Band minimum with Rashba spin–orbit coupling, in an oblique lattice with plane group p1

A spin-½ particle in the infinite plane has H = p² + 0.5 p₁σy − 0.5 p₂σx + V, where p₁ and p₂ are the components of −i∇ along ∇x and across it (on the side of ∇y), and

V = 0.2 C₁ − 0.1 C₂ − 0.1 C₃
C₁ = sin x
C₂ = sin y
C₃ = sin(x − y)

The coordinates are the phases bᵢ·r of the cell's reciprocal basis, so ∇² = ∂x² + 0.5∂x∂y + 1.25∂y², with energies in units of ħ²b₁²/2m. Reciprocal vectors G = (h, j) have integer entries, and |G|² = h² + 0.5hj + 1.25j². Bound its least energy E₁ over all Bloch vectors. Γ is the point k = 0.

Bounds are rounded outwards (lower ones down, upper ones up), and squared distances are rounded up. Percentages come from the printed numbers.

Term by term V ≥ −(0.2×1 + 0.1×1 + 0.1×1) = −0.4, and subdividing the cell proves V ≥ v = −0.353. First bound E₀, the least energy of p² + V, whose eigenfunction is positive and so fully symmetric.

function | t = p² | mean square
f₁ = 1 | 0 | 1
f₂ = sin x | 1 | 1/2
f₃ = cos y | 1.25 | 1/2
f₄ = sin y | 1.25 | 1/2
f₅ = cos(x − y) | 1.75 | 1/2
f₆ = sin(x − y) | 1.75 | 1/2
f₇ = cos(x + y) | 2.75 | 1/2
f₈ = cos 2x | 4 | 1/2
f₉ = cos(2x − y) | 4.25 | 1/2

C₁f₁ = f₂
C₂f₁ = f₄
C₃f₁ = f₆
Vf₁ = 0.2 f₂ − 0.1 f₄ − 0.1 f₆
C₁f₂ = (1/2) f₁ − (1/2) f₈
C₂f₂ = (1/2) f₅ − (1/2) f₇
C₃f₂ = (1/2) f₃ − (1/2) f₉
Vf₂ = 0.1 f₁ − 0.05 f₃ − 0.05 f₅ + 0.05 f₇ − 0.1 f₈ + 0.05 f₉

Orthogonal to f₁ and f₂, p² + V ≥ t + v ≥ 1 − 0.353 = 0.647. So E = −0.029 is a lower bound if the Schur complement of p² + V − E on f₁ and f₂ is nonnegative. Each other function lowers that by at most the product of its couplings over t + v − E, which leaves [[a, b], [b, c]], with
a = 0.029 − 0.005/0.926 − 0.005/1.426 ≥ 0.02
c = 0.5145 − 0.00125/0.926 − 0.00125/1.426 − 0.00125/2.426 − 0.005/3.676 − 0.00125/3.926 ≥ 0.51
b = 0.1
As a > 0 and ac ≥ b², E₀ ≥ −0.029. From above, f₁ + u f₂ has energy (0.2 u + 0.5 u²)/(1 + 0.5 u²), and u = −0.2 gives E₀ ≤ −0.019. More functions give −0.02656 ≤ E₀ ≤ −0.02655.

Without V the least energy is min [p² − 0.5 |p|] = −0.0625, so E₁ ≥ −0.4155. Multiplying the minimizing spinor plane wave by that eigenfunction gives E₁ ≤ E₀ − 0.0625 ≤ −0.0890. Completing squares, H = (p₁ + 0.25σy)² + (p₂ − 0.25σx)² − 0.125 + V. A gauge field, even a matrix one, can't bring the kinetic energy below that of the spinor's modulus, so this diamagnetic inequality gives E₁ ≥ E₀ − 0.125 ≥ −0.1516. Or give a share s of p² to the spin terms and the rest to V, and add the two parts' least energies. These rows include the best of s = 0.1, 0.2, …, 0.9:

s | spin part ≥ | lattice part ≥ | E₁ ≥
0.4 | −0.1563 | −0.0435 | −0.1998
0.6 | −0.1042 | −0.0631 | −0.1673
0.8 | −0.0782 | −0.1101 | −0.1883

The equal energies at ±k (time reversal) leave 1/2 of the zone, a polygon with corners (5/38, −10/19), (−5/38, 10/19), (23/38, −8/19), (15/38, 8/19) and (15/38, −11/19). Keep 82 spinor waves, and use H ≥ p² − 0.5 |p| − 0.353 on the rest, with |p| ≥ |G| − max |k|, in a Schur complement at energy 0.5, to get a lower matrix. Cut the domain into cells, and let μ be the lower matrix's least eigenvalue at k, which is at most the lowest band there. For any point c, μ − |k − c|² is concave in k, so its least value at the corners bounds the whole cell. With rounded entries, eight triangles give E₁ ≥ −0.1358:

corners | μ there | c | squared distance to c | least difference
(0, 0), (−5/38, 10/19), (15/38, 8/19) | −0.0342, −0.0025, 0.0288 | (0.1, 0.24) | 0.0940, 0.1230, 0.1546 | −0.1282
(5/38, −10/19), (0, 0), (5/19, −1/19) | −0.0025, −0.0342, −0.0907 | (0.22, −0.23) | 0.1307, 0.0893, 0.0451 | −0.1358
(5/38, −10/19), (23/38, −8/19), (15/76, −11/38) | −0.0025, 0.0288, −0.0864 | (0.26, −0.31) | 0.0889, 0.1155, 0.0039 | −0.0914
(5/38, −10/19), (23/38, −8/19), (15/38, −11/19) | −0.0025, 0.0288, 0.0288 | (0.34, −0.48) | 0.0510, 0.0826, 0.0126 | −0.0538
(15/76, −11/38), (23/38, −8/19), (5/19, −1/19) | −0.0864, 0.0288, −0.0907 | (0.28, −0.18) | 0.0264, 0.1393, 0.0195 | −0.1128
(5/19, −1/19), (0, 0), (15/38, 8/19) | −0.0907, −0.0342, 0.0288 | (0.24, 0.12) | 0.0358, 0.0900, 0.1606 | −0.1318
(5/19, −1/19), (1/2, 0), (15/38, 8/19) | −0.0907, −0.0341, 0.0288 | (0.31, 0.1) | 0.0349, 0.0391, 0.1497 | −0.1256
(5/19, −1/19), (23/38, −8/19), (1/2, 0) | −0.0907, 0.0288, −0.0341 | (0.34, −0.14) | 0.0121, 0.1319, 0.0613 | −0.1031

Ritz's value at about (0.100, −0.225), found by the bisection below, gives E₁ ≤ −0.093938. The slack is the distance to the best upper bound, as a share of E₀ − E₁ ≈ 0.0674. Now bisect the worst cell repeatedly, each half keeping its parent's bound if that is better. Here the corner values and distances aren't rounded.

method | E₁ ≥ | slack | time
diamagnetic | −0.1516 | 86% | –
sharing, s = 0.6 | −0.1673 | 109% | –
three triangles | −0.3415 | 367% | 22 ms
eight triangles | −0.1347 | 60% | 78 ms
30 triangles | −0.1010 | 10% | 0.3 s
120 triangles | −0.09413 | 0.28% | 1.3 s
500 triangles | −0.093939 | 0.0015% | 5.7 s

So −0.093939 ≤ E₁ ≤ −0.093938. At Γ the band is at least −0.0342, so the minimum isn't there. The spin terms gain between 1.07 and 1.08 times what they do without V. At other couplings:

spin–orbit terms times | E₀ − E₁ | without V | a near-best k
0.5 | [0.0168, 0.0169] | 0.0156 | (−0.03, 0.12)
1 | [0.0673, 0.0674] | 0.0625 | (0.10, −0.22)
1.5 | [0.1550, 0.1552] | 0.1406 | (0.24, 0.24)